Intermediate Hamiltonians for a Coulomb potential with an exponential core

In the continuum in three dimensions, H = −½∇² + V(r) in atomic units, with V(r) = −1/r + 2e^(−2r). Bound the lowest level E with ℓ = 2, by splitting off a solvable Coulomb Hamiltonian H₀ and projecting the rest on N functions. Errors, in brackets, are relative to the binding energy.

Bounds are rounded outwards (lower ones down, upper ones up), and the Sturmians' κ and Z in the safe direction. Errors come from the printed numbers.

Write H = H₀ + W with W > 0. By Cauchy–Schwarz, W ≥ Σ|i⟩(B⁻¹)ᵢⱼ⟨j| for any N functions, where Bᵢⱼ = ⟨i|1/W|j⟩. Bazley takes H₀'s lowest eigenstates, so the levels are bounded below by those of an N×N matrix, but capped at the first level of H₀ that is left out. Ritz's upper bound uses ⟨i|W|j⟩ in place of B⁻¹. Integrals and eigenvalues are enclosed in interval arithmetic, and errors are measured from the middle of a validated node count's interval. The tables give that matrix's lowest eigenvalue, the cap, and the resulting bounds.

For ℓ = 2, −0.055439473 < E < −0.055439472, and the next level is between −0.031185 and −0.031184. The base potential −1.05/r leaves W = 0.05/r + 2e^(−2r). H₀'s levels begin −49/800, −441/12800 and −0.02205, and its first two reduced radial functions are r³e^(−7r/20) and (1 − 7r/80)r³e^(−21r/80). In the first, ⟨1/W⟩ ≈ 199.6328, whose inverse 0.00500920 replaces ⟨W⟩ ≈ 0.00599079. For N = 2, with normalized functions, B ≈ [[199.6328, −64.70942], [−64.70942, 399.8088]] and B⁻¹ ≈ [[0.00528654, 0.000855632], [0.000855632, 0.00263968]].
N | matrix's lowest | cap | lower | Ritz | lower, next level
1 | −0.056241 | −441/12800 | −0.05625 (1.5%) | −0.05525 (0.34%) | −0.0345 (11%)
2 | −0.055994 | −0.02205 | −0.05600 (1.0%) | −0.055359 (0.15%) | −0.03179 (1.9%)
3 | −0.055916 | −49/3200 | −0.05592 (0.87%) | −0.055379 (0.11%) | −0.03163 (1.4%)
4 | −0.0558805 | −9/800 | −0.05589 (0.81%) | −0.055387 (0.095%) | −0.03157 (1.2%)
6 | −0.055848 | −49/7200 | −0.05585 (0.74%) | −0.055393 (0.084%) | −0.03152 (1.1%)

The deeper base −2.9/r, tuned for N = 6, has the levels −841/1800, −841/3200 and −0.1682. In its lowest state, ⟨1/W⟩ ≈ 1.8922387, whose inverse 0.528475 replaces ⟨W⟩ ≈ 0.626085. For N = 2, with normalized functions, B ≈ [[1.892239, −0.6215254], [−0.6215254, 3.806577]] and B⁻¹ ≈ [[0.558423, 0.0911774], [0.0911774, 0.277590]].
N | matrix's lowest | cap | lower | Ritz | lower, next level
1 | 0.0613 | −841/3200 | −0.263 (374%) | 0.159 (387%) | −0.263 (743%)
2 | −0.04587 | −0.1682 | −0.169 (205%) | −0.0407 (27%) | −0.169 (442%)
3 | −0.055091 | −841/7200 | −0.1169 (111%) | −0.05475 (1.2%) | −0.1169 (275%)
4 | −0.05544681 | −841/9800 | −0.0859 (55%) | −0.055425 (0.026%) | −0.0859 (175%)
6 | −0.055447903 | −841/16200 | −0.0554480 (0.015%) | −0.055427 (0.022%) | −0.0520 (67%)
The cap sets the lower bound on E at N = 1, 2, 3 and 4.

Bound Coulomb states are not complete, but the Sturmians Sₙ, which are r³ e^(−κr) times Laguerre polynomials orthonormal in the weight 1/r, are. With a base −Z/r, they make H₀ + ½κ² diagonal, with entries κ(n + 3) − Z for n = 0, 1, …. Projecting W on Sₙ/r then proves E ≥ −½κ² if that diagonal plus B⁻¹ is positive, and no omitted entry is negative. Any Z ≥ 1 keeps W positive, and Z is taken about as large as the omitted entries allow. The Ritz column uses its own κ, at which −½κ² is its result. For N = 1, κ = 0.333016 and Z = 1.33 give the entries −0.330952 and 0.002064, and B⁻¹ ≈ 0.3309527 lifts the first to 7.0×10⁻⁷. For N = 2, κ = 0.332998 and Z = 1.66 give the entries −0.661006, −0.328008 and 0.00499. Then B ≈ [[1.5128301, −0.0039852777], [−0.0039852777, 1.5081433]], and the sum [[0.0000114, 0.00175], [0.00175, 0.335]] has determinant 7.6×10⁻⁷.
N | κ | Z | lower | Sturmian Ritz | time
1 | 0.333016 | 1.33 | −0.055450 (0.019%) | −0.0554338 (0.010%) | 40 ms
2 | 0.332998 | 1.66 | −0.0554439 (0.0080%) | −0.0554351 (0.0079%) | 0.1 s
3 | 0.3329908 | 1.99 | −0.0554415 (0.0037%) | −0.0554362 (0.0059%) | 0.2 s
4 | 0.332988 | 2.3 | −0.0554406 (0.0020%) | −0.0554371 (0.0043%) | 0.3 s
6 | 0.33298582 | 2.9 | −0.05543978 (0.00055%) | −0.0554384 (0.0019%) | 0.5 s
From below, two Sturmians beat the best result with six bound states.